Casimir bounds for a Heisenberg magnet in a field on an open ladder of three rungs

Site i has spin sᵢ and spin vector Sᵢ (ħ = 1). Enclose the lowest eigenvalue E₀ of
  H = S₁·S₂ + 2S₁·S₃ + 2S₂·S₄ + S₃·S₄ + S₃·S₅ + S₄·S₆ + 2S₅·S₆ − 3Σᵢ Sᵢᶻ, with spin 1/2 on sites 1, 2, 5 and 6; 1 on sites 3 and 4

Giving each term its own lowest eigenvalue, E₀ ≥ −89/4. Larger blocks can do better, and the addition of angular momenta solves some of them.

If the spins of two groups of sites add up to p ≥ q, the scalar product of their spin vectors is at least −q(p + 1). Two groups of sites whose spins add up to p and q have, at total spin S, a scalar product of at least [S(S+1) − p(p+1) − q(q+1)]/2. When a block's field μ equals one of its allowed values of S, S(S+1)/2 − μS is least there. Allowing single bonds to take shares of the field, write H as the sum of the left sides in
  S₁·S₂ − (S₁ + S₂)ᶻ ≥ (2 − 2·(3/4))/2 − 1 = −3/4
  (2/3)S₁·S₃ ≥ −(2/3)·(1/2)·2 = −2/3
  (4/3)[S₁·S₃ − (3/2)(S₁ + S₃)ᶻ] ≥ (4/3)[(15/4 − 3/4 − 2)/2 − 9/4] = −7/3
  (2/3)S₂·S₄ ≥ −2/3
  (4/3)[S₂·S₄ − (3/2)(S₂ + S₄)ᶻ] ≥ −7/3
  S₃·S₄ ≥ −1·2 = −2
  (1/3)S₃·S₅ ≥ −(1/3)·(1/2)·2 = −1/3
  (2/3)[S₃·S₅ − (3/2)(S₃ + S₅)ᶻ] ≥ (2/3)[(15/4 − 2 − 3/4)/2 − 9/4] = −7/6
  (1/3)S₄·S₆ ≥ −1/3
  (2/3)[S₄·S₆ − (3/2)(S₄ + S₆)ᶻ] ≥ −7/6
  2[S₅·S₆ − (S₅ + S₆)ᶻ] ≥ 2[(2 − 2·(3/4))/2 − 1] = −3/2
The shared terms add up: −1 − (4/3)·(3/2) = −3 for S₁ᶻ, S₂ᶻ; 2/3 + 4/3 = 2 for S₁·S₃, S₂·S₄; −(4/3)·(3/2) − (2/3)·(3/2) = −3 for S₃ᶻ, S₄ᶻ; 1/3 + 2/3 = 1 for S₃·S₅, S₄·S₆; −(2/3)·(3/2) − 2 = −3 for S₅ᶻ, S₆ᶻ. So E₀ ≥ −53/4 = −13.25.

Allowing stars (a site with some of its neighbours), write H as the sum of the left sides in
  (3/4)[S₁·S₂ − (S₁ + S₂)ᶻ] ≥ (3/4)[(2 − 2·(3/4))/2 − 1] = −9/16
  (1/12)S₁·S₃ ≥ −(1/12)·(1/2)·2 = −1/12
  (1/3)[S₁·S₃ − (3/2)(S₁ + S₃)ᶻ] ≥ (1/3)[(15/4 − 3/4 − 2)/2 − 9/4] = −7/12
  (1/3)[S₂·S₄ − (3/2)(S₂ + S₄)ᶻ] ≥ −7/12
  2[S₅·S₆ − (S₅ + S₆)ᶻ] ≥ −3/2
  (1/12)S₁·(S₂ + S₃) ≥ −(1/12)·(1/2)·(5/2) = −5/48
  (1/6)S₂·(S₁ + S₄) ≥ −(1/6)·(1/2)·(5/2) = −5/24
  (1/2)[S₃·(S₁ + S₄) − (3/2)(S₁ + S₃ + S₄)ᶻ] ≥ (1/2)[(15/4 − 2 − 15/4)/2 − 9/4] = −13/8
  S₃·(S₁ + S₅) − (S₁ + S₃ + S₅)ᶻ ≥ (2 − 2·2)/2 − 1 = −2
  (1/2)[S₄·(S₂ + S₃) − (3/2)(S₂ + S₃ + S₄)ᶻ] ≥ −13/8
  S₄·(S₂ + S₆) − (S₂ + S₄ + S₆)ᶻ ≥ −2
Here 3/4 + 1/12 + 1/6 = 1 for S₁·S₂; −3/4 − (1/3)·(3/2) − (1/2)·(3/2) − 1 = −3 for S₁ᶻ, S₂ᶻ; 1/12 + 1/3 + 1/12 + 1/2 + 1 = 2 for S₁·S₃; −(1/3)·(3/2) − (1/2)·(3/2) − 1 − (1/2)·(3/2) = −3 for S₃ᶻ; 1/3 + 1/6 + 1/2 + 1 = 2 for S₂·S₄; −(1/3)·(3/2) − (1/2)·(3/2) − (1/2)·(3/2) − 1 = −3 for S₄ᶻ; −2 − 1 = −3 for S₅ᶻ, S₆ᶻ; 1/2 + 1/2 = 1 for S₃·S₄. So E₀ ≥ −87/8 = −10.875.

Allowing bipartite blocks (two groups with every bond between them), write H as the sum of the left sides in
  2[S₅·S₆ − (S₅ + S₆)ᶻ] ≥ −3/2
  S₃·(S₁ + S₅) − (S₁ + S₃ + S₅)ᶻ ≥ −2
  S₄·(S₂ + S₆) − (S₂ + S₄ + S₆)ᶻ ≥ −2
  (S₁ + S₄)·(S₂ + S₃) − 2(S₁ + S₂ + S₃ + S₄)ᶻ ≥ (6 − 2·(15/4))/2 − 4 = −19/4
Here −2 − 1 = −3 for S₅ᶻ, S₆ᶻ; 1 + 1 = 2 for S₁·S₃, S₂·S₄; −1 − 1·2 = −3 for S₃ᶻ, S₁ᶻ, S₄ᶻ, S₂ᶻ. So E₀ ≥ −41/4 = −10.25.

For an upper bound, take the state with
  S₂ + S₃ + S₆ (spin 2) and S₁ + S₄ + S₅ (spin 2) coupled to spin 2 up, with scalar product −3 and ⟨S₁ᶻ⟩ = ⟨S₂ᶻ⟩ = ⟨S₅ᶻ⟩ = ⟨S₆ᶻ⟩ = 1/4, ⟨S₃ᶻ⟩ = ⟨S₄ᶻ⟩ = 1/2
In a group of sites at its largest spin p, Sᵢ acts as sᵢ/p times the group's spin, and an inner bond gives sᵢsⱼ. The moments follow from a rule: if spins p and q are coupled to total spin S with Sᶻ = S, the first has the mean z component [S(S+1) + p(p+1) − q(q+1)]/(2S + 2). This gives ⟨H⟩ = −3/16 + 2·(−3/8) + 2·(−3/8) − 3/4 − 3/8 − 3/8 + 2·(−3/16) − 3·2 = −153/16 = −9.5625.

Hence −10.25 ≤ E₀ ≤ −9.5625, a gap of 7.2% of the trial energy's depth below the spectrum's mean (at 0). Numerically (uncertified) E₀ ≈ −9.7909, so the lower bound has 67% of the slack.